The one-dimensional soft-Coulomb model of [He–H–He]⁺

Four electrons on a continuous line repel by w(r) = 1/√(r² + 2.25), in atomic units. Fixed nuclei of charges 2, 1 and 2 at x = −2.75, −1.25 and 2.75 attract each with v(x) = −2/√((x + 2.75)² + 2.25) − 1/√((x + 1.25)² + 2.25) − 2/√((x − 2.75)² + 2.25). E is the lowest singlet, and E′ the lowest triplet. Nuclear repulsion is not included.

Bounds, including those on v and orbital energies, are rounded outwards (lower ones down, upper ones up). Gaps come from the printed numbers.

Cutting the line at ±15 with Neumann conditions can only lower E, and v ≥ −0.347 outside. With one, two, three or four electrons out there, their repulsion dropped and the rest bounded as below, the energy is at least −4.590 − 0.347 = −4.937, −3.444 − 2 × 0.347 = −4.138, −1.949 − 3 × 0.347 = −2.990 or −4 × 0.347 = −1.388. So a lower bound for |x| < 15 holds on the whole line, up to −4.937.

At the nuclei, v(−2.75) = −4/3 − 1/√4.5 − 2/√32.5 = −2.156, v(−1.25) = −2/√4.5 − 2/3 − 2/√18.25 = −2.078 and v(2.75) = −2/√32.5 − 1/√18.25 − 4/3 = −1.918. Inside the cuts, orbitals 1 to 5 have energies of at least −1.949, −1.691, −1.451, −1.158, −0.922. Dropping w gives E ≥ −2 × 1.949 − 2 × 1.691 = −7.280.

A preliminary trial state gives E ≤ −5.31. Bazley's inequality w ≥ P[P(w + c)⁻¹P]⁻¹P − c holds for any projection P and shift c > 0. If P keeps the orbital products with energy under the cutoff −5.31 + 6c, all others stay at or above −5.31, and a finite matrix gives the bound. Projected singly, the pairs in the orbitals (1,1,2,2), even or odd under exchange, would trade means for harmonic means:
pair | number | ⟨w⟩ | 1/⟨1/(w + 0.05)⟩ − 0.05
(1,1) even | 1 | 0.513 | 0.475
(1,2) odd | 3 | 0.301 − 0.036 ≈ 0.265 | 0.241
(1,2) even | 1 | 0.301 + 0.036 ≈ 0.337 | 0.281
(2,2) even | 1 | 0.449 | 0.374
First order is about −7.280 + 0.513 + 3 × 0.265 + 0.337 + 0.449 ≈ −5.186. The cutoff −5.01 keeps 164 singlets and gives −5.320. The best trial state's main configurations in the first eight orbitals have these uncertified weights.
orbitals | energy | in that matrix's lowest state | in the best trial state
(1,1,2,2) | −2 × 1.949 − 2 × 1.691 = −7.280 | 0.7763 | 0.7753
(1,1,2,3) | −2 × 1.949 − 1.691 − 1.451 = −7.040 | 0.0702 | 0.0698
(1,2,2,3) | −1.949 − 2 × 1.691 − 1.451 = −6.782 | 0.0638 | 0.0633
(1,1,2,4) | −2 × 1.949 − 1.691 − 1.158 = −6.747 | 0.0609 | 0.0611
(1,2,2,4) | −1.949 − 2 × 1.691 − 1.158 = −6.489 | 0.0053 | 0.0055
(1,1,2,5) | −2 × 1.949 − 1.691 − 0.922 = −6.511 | 0.0054 | 0.0054
(1,2,2,5) | −1.949 − 2 × 1.691 − 0.922 = −6.253 | 0.0038 | 0.0040
all others | – | 0.0143 | 0.0156

Rayleigh–Ritz with walls at ±15 gives upper bounds, and gaps are relative to w's effect, 1.96.
c | cutoff | Neumann states | lower | upper | gap | time
0.05 | −5.01 | 164 | −5.3195 | −5.3160 | 0.18% | 0.29 s
0.15 | −4.41 | 411 | −5.3178 | −5.3163 | 0.077% | 0.47 s
0.3 | −3.51 | 1275 | −5.31696 | −5.31655 | 0.021% | 2.0 s
So −5.31696 ≤ E ≤ −5.31655. Removing electrons in turn (the least spin is lowest, by Lieb–Mattis) leaves [He–H–He]²⁺ in [−4.58946, −4.58924], costing 0.72709 to 0.72772, then [He–H–He]³⁺ in [−3.44302, −3.44301], costing 1.14622 to 1.14645, then [He–H–He]⁴⁺ in [−1.94852, −1.94851], costing 1.49449 to 1.49451.

The same method encloses the other state.
state | bound without w (inside the cuts) | main orbitals and weight | lower | upper | minus E
lowest triplet | −7.040 | (1,1,2,3), 76% | −5.10231 | −5.10133 | [0.21424, 0.21563]

Moving the three nuclei gives:
spacings | nuclear repulsion | that plus E | E′ − E
0.5, 3 | 2w(0.5) + 2w(3) + 4w(3.5) = 2.9116 | [−2.9743, −2.9731] | [0.2540, 0.2570]
1, 3.5 | 2w(1) + 2w(3.5) + 4w(4.5) = 2.4779 | [−3.10988, −3.10896] | [0.23576, 0.23838]
1.5, 4 | 2w(1.5) + 2w(4) + 4w(5.5) = 2.11262005 | [−3.20434, −3.20392] | [0.21424, 0.21563]
2, 4.5 | 2w(2) + 2w(4.5) + 4w(6.5) = 1.8213 | [−3.2543, −3.2530] | [0.1925, 0.1962]
3, 5.5 | 2w(3) + 2w(5.5) + 4w(8.5) = 1.4105 | [−3.2647, −3.2625] | [0.1597, 0.1639]
The total falls at each step outwards.